An entropy bound for a polygonal well

(a) A particle in the plane has H = −∇² + N² (ħ²/2m = 1), where N = max[|−3x − y|, |−2x − 3y|, |2x|]. Enclose its lowest energy E₀.
(b) As in (a), with N = max[|−6x − y|, |−2x − 3y|].

Bounds are rounded outwards (lower ones down, upper ones up). Percentage gaps come from the rounded numbers as printed.

(a) Cut the polygon N ≤ 1 into triangles from the origin, which come in opposite pairs. Half of the polygon's sides are
  −3x − y = 1 from (−1/2, 1/2) to (−2/7, −1/7): area 3/28, |∇N|² = 10
  −2x − 3y = 1 from (−2/7, −1/7) to (1/2, −2/3): area 11/84, |∇N|² = 13
  2x = 1 from (1/2, −2/3) to (1/2, −1/2): area 1/24, |∇N|² = 4
So its area is A = 2(3/28 + 11/84 + 1/24) = 47/84, and |∇N|² has the mean μ = 2(15/14 + 143/84 + 1/6)/(47/84) = 494/47.

The logarithmic Sobolev inequality and Gibbs's principle give βE₀ ≥ 2 + ln(πβ/Z) for every β > 0, where Z = ∫exp(−βN²) = A/β. The best β makes the right side 2. The logarithmic Sobolev bound is E₀ ≥ 2√(π/A) = 2√(84π/47) = 4√987·√π/47 > 4.73.

A maximum exceeds an average, so N² ≥ (1/2)(−3x − y)² + (1/2)(−2x − 3y)² = 13x²/2 + 9xy + 5y². With that oscillator's matrix M, E₀ ≥ √(tr M + 2√det M) = √(23/2 + 2√(49/4)) = √74/2 > 4.30, which is worse.

The state exp(−aN²/2) has the energy μa + 1/a. The best width of the trial state gives E₀ ≤ 2√μ = 2√(494/47) = 2√23218/47 < 6.49.

So 4.73 ≤ E₀ ≤ 6.49, a gap of 27% of the upper bound. A grid gives about 5.33 (uncertified).

(b) Half of the polygon's sides are
  −6x − y = 1 from (−1/4, 1/2) to (−1/8, −1/4): area 1/16, |∇N|² = 37
  −2x − 3y = 1 from (−1/8, −1/4) to (1/4, −1/2): area 1/16, |∇N|² = 13
So its area is A = 2(1/16 + 1/16) = 1/4, and |∇N|² has the mean μ = 2(37/16 + 13/16)/(1/4) = 25.

The logarithmic Sobolev bound is E₀ ≥ 2√(π/A) = 2√(4π) = 4√π > 7.08.

A maximum exceeds an average, so N² ≥ (4/5)(−6x − y)² + (1/5)(−2x − 3y)² = 148x²/5 + 12xy + 13y²/5. With that oscillator's matrix M, E₀ ≥ √(tr M + 2√det M) = √(161/5 + 2√(1024/25)) = 3√5 > 6.70, which is worse.

The best width of the trial state gives E₀ ≤ 2√μ = 2√25 = 10.

So 7.08 ≤ E₀ ≤ 10.00, a gap of 29% of the upper bound. A grid gives about 8.10 (uncertified).